One electron on the bare nuclei of C₃H₆N₂ (SMILES CNCC#N)

The 11 nuclei of C₃H₆N₂ are fixed by this idealized Z-matrix, in bohr and degrees:
C1
N2 C1 2.75
C3 N2 2.8 C1 112
C4 C3 2.8 N2 115 C1 −70
N5 C4 2.2 C3 180
H6 C1 2.05 N2 109 C3 −175
H7 C1 2.05 N2 111 C3 −60
H8 C1 2.05 N2 112 C3 65
H9 N2 1.95 C1 109 H6 60
H10 C3 2.05 N2 110 C1 55
H11 C3 2.05 N2 107 C1 170
One nonrelativistic electron in ℝ³ has H = −½Δ − Σ Zᵢ/rᵢ in atomic units. We enclose the deepest levels of this ion, C₃H₆N₂³⁷⁺.

Bounds are rounded outwards (lower ones down, upper ones up). Percentages come from the printed numbers.

Near a nucleus Z, the other 10 attract by Φ + U₁ + U₂ + …, where the multipole Uₗ has the angular mean square (Mₗrˡ)²/(2l+1), so M₁ is the field. Its 1s level should be near e = −Z²/2 − Φ. Distances are shown rounded, but all sums use them unrounded.
C1: Φ = 7/2.75 + 6/4.60 + 6/5.80 + 7/7.38 + 3×1/2.05 + 1/3.85 + 1/5.01 + 1/6.31 ≈ 7.913, so e ≈ −25.913. The fields, 0.93 from N2, 0.28 from C3, 0.24 from H6, 0.24 from H7 and 6 more, combine to M₁ = 1.24; M₂ = 0.287 and M₃ = 0.223.
N2: Φ = 6/2.75 + 6/2.8 + 6/4.72 + 7/6.68 + 1/3.93 + 1/3.98 + 1/3.999 + 1/1.95 + 1/3.996 + 1/3.92 ≈ 8.416, so e ≈ −32.916. The fields, 0.79 from C1, 0.77 from C3, 0.27 from C4, 0.26 from H9 and 6 more, combine to M₁ = 1.19; M₂ = 0.314 and M₃ = 0.222.
C3: Φ = 6/4.60 + 7/2.8 + 6/2.8 + 7/5 + 1/6.36 + 1/5.10 + 1/5.20 + 1/3.98 + 2×1/2.05 ≈ 9.120, so e ≈ −27.120. The fields, 0.89 from N2, 0.77 from C4, 0.28 from C1, 0.28 from N5 and 6 more, combine to M₁ = 1.05; M₂ = 0.286 and M₃ = 0.258.
C4: Φ = 6/5.80 + 7/4.72 + 6/2.8 + 7/2.2 + 1/7.67 + 1/6.57 + 1/5.33 + 1/5.15 + 1/3.999 + 1/3.95 ≈ 9.009, so e ≈ −27.009. The fields, 1.4 from N5, 0.77 from C3, 0.31 from N2, 0.18 from C1 and 6 more, combine to M₁ = 0.370; M₂ = 0.994 and M₃ = 0.198.
N5: Φ = 6/7.38 + 7/6.68 + 6/5 + 6/2.2 + 1/9.17 + 1/8.22 + 1/6.37 + 1/6.78 + 1/6.02 + 1/5.96 ≈ 6.657, so e ≈ −31.157. The fields, 1.2 from C4, 0.24 from C3, 0.16 from N2, 0.11 from C1 and 6 more, combine to M₁ = 1.82; M₂ = 0.648 and M₃ = 0.269.

Cutting space into disjoint balls and their exterior, with Neumann conditions, lowers every level. For a nucleus alone in a ball of radius d, the slopes of hydrogen's regular s and p solutions at Zd give floors, in units of Z²: N (d = 0.8) has its first two levels above −0.503×49 and −0.181×49; C (d = 0.9) has its first two levels above −0.504×36 and −0.183×36; H (d = 0.6) has no level under −2.557. In N2's ball the others attract by at most Σ Z/(distance − 0.8) ≈ 6/1.95 + 6/2 + 6/3.92 + 7/5.88 + 1/3.13 + 1/3.18 + 2×1/3.20 + 1/1.15 + 1/3.12, which rounds up to 11.3. The exterior's potential is harmonic, so it is lowest on some ball's surface. For each ball, here are that attraction, the floors under its first two levels, and the floor under the potential on its surface.
ball | others | first | second | surface
C1 | 11.1 | −29.3 | −17.7 | −17.8
N2 | 11.3 | −36.0 | −20.2 | −20.1
C3 | 12.9 | −31.1 | −19.5 | −19.6
C4 | 13.1 | −31.3 | −19.7 | −19.8
N5 | 8.9 | −33.6 | −17.8 | −17.7
H9 (the worst H) | 12.5 | −15.1 | – | −14.2
So at most 5 levels lie under ρ = −20.2, set by N2's second level, and the ground energy is at least −36, against −722 for the united atom.

With that count, Temple's lower bound lies about σ²/(−20.2 − e) under the energy of a trial function with variance σ². A plain 1s has σ² ≈ M₁²/Z² + 9M₂²/2Z⁴ + 45M₃²/Z⁶. The factor 1 + Σ Uₗ(1/(lZ²) + r/((l+1)Z)), over l ≤ L, cancels those multipoles and gains about 9M₁²/4Z⁴ + 15M₂²/2Z⁶ + 525M₃²/8Z⁸.
C1: σ² ≈ 1.24²/36 + 0.287²/288 + 0.223²/1037 ≈ 0.043, and with every remainder bounded it is at most 0.044, costing 0.044/5.71 = 0.0077. Polarizing gains 0.0027 + 1.3×10⁻⁵ + 1.9×10⁻⁶, and leaves σ² ≤ 0.00062, 0.00015, 8.5×10⁻⁵ for L = 1, 2, 3.
N2: σ² ≈ 1.19²/49 + 0.314²/534 + 0.222²/2614 ≈ 0.029, and with every remainder bounded it is at most 0.030, costing 0.030/12.7 = 0.0024. Polarizing gains 0.0013 + 6.3×10⁻⁶ + 5.6×10⁻⁷, and leaves σ² ≤ 0.00022, 3.9×10⁻⁵, 1.6×10⁻⁵ for L = 1, 2, 3.
C3: σ² ≈ 1.05²/36 + 0.286²/288 + 0.258²/1037 ≈ 0.031, and with every remainder bounded it is at most 0.032, costing 0.032/6.92 = 0.0046. Polarizing gains 0.0019 + 1.3×10⁻⁵ + 2.6×10⁻⁶, and leaves σ² ≤ 0.00043, 0.00013, 4.4×10⁻⁵ for L = 1, 2, 3.
C4: σ² ≈ 0.370²/36 + 0.994²/288 + 0.198²/1037 ≈ 0.0073, and with every remainder bounded it is at most 0.0075, costing 0.0075/6.81 = 0.0011. Polarizing gains 0.00024 + 0.00016 + 1.5×10⁻⁶, and leaves σ² ≤ 0.0037, 9.9×10⁻⁵, 4.6×10⁻⁵ for L = 1, 2, 3.
N5: σ² ≈ 1.82²/49 + 0.648²/534 + 0.269²/2614 ≈ 0.068, and with every remainder bounded it is at most 0.069, costing 0.069/11.0 = 0.0063. Polarizing gains 0.0031 + 2.7×10⁻⁵ + 8.2×10⁻⁷, and leaves σ² ≤ 0.0013, 0.00014, 9.3×10⁻⁵ for L = 1, 2, 3.

Lehmann's method treats the 5 functions together: if (H−λ)(H−ρ) is negative on the span of m of them, m levels lie between λ and ρ. Terms between sites are bounded by Cauchy–Schwarz. This and Ritz's upper bounds take 0.7 s of interval arithmetic. The table has each level's enclosure without polarization, its widths before rounding as L grows, and the best enclosure.
level | near | L=0 | widths at L=1, 2, 3 | best | width/Φ
1 | N2 | [−32.9188, −32.9164] | 2×10⁻⁵, 3×10⁻⁶, 1×10⁻⁶ | [−32.917747, −32.917745] | 2×10⁻⁵%
2 | N5 | [−31.1629, −31.1566] | 0.0001, 1×10⁻⁵, 8×10⁻⁶ | [−31.159777, −31.159768] | 0.0001%
3 | C3 | [−27.1243, −27.1196] | 6×10⁻⁵, 2×10⁻⁵, 9×10⁻⁶ | [−27.121639, −27.121629] | 0.0001%
4 | C4 | [−27.0099, −27.0086] | 0.0005, 2×10⁻⁵, 1×10⁻⁵ | [−27.00911, −27.00909] | 0.0002%
5 | C1 | [−25.9210, −25.9132] | 0.0001, 3×10⁻⁵, 1×10⁻⁵ | [−25.91600, −25.91597] | 0.0004%

The N levels spread over at least 1.75, from N2 up to N5. The C levels spread over at least 1.20, from C3 up to C1. To more digits N5's e is in [−31.1566012, −31.1566011], so level 2 lies between 0.00316 and 0.00318 below it. The balls' −36 was 9.4% too low.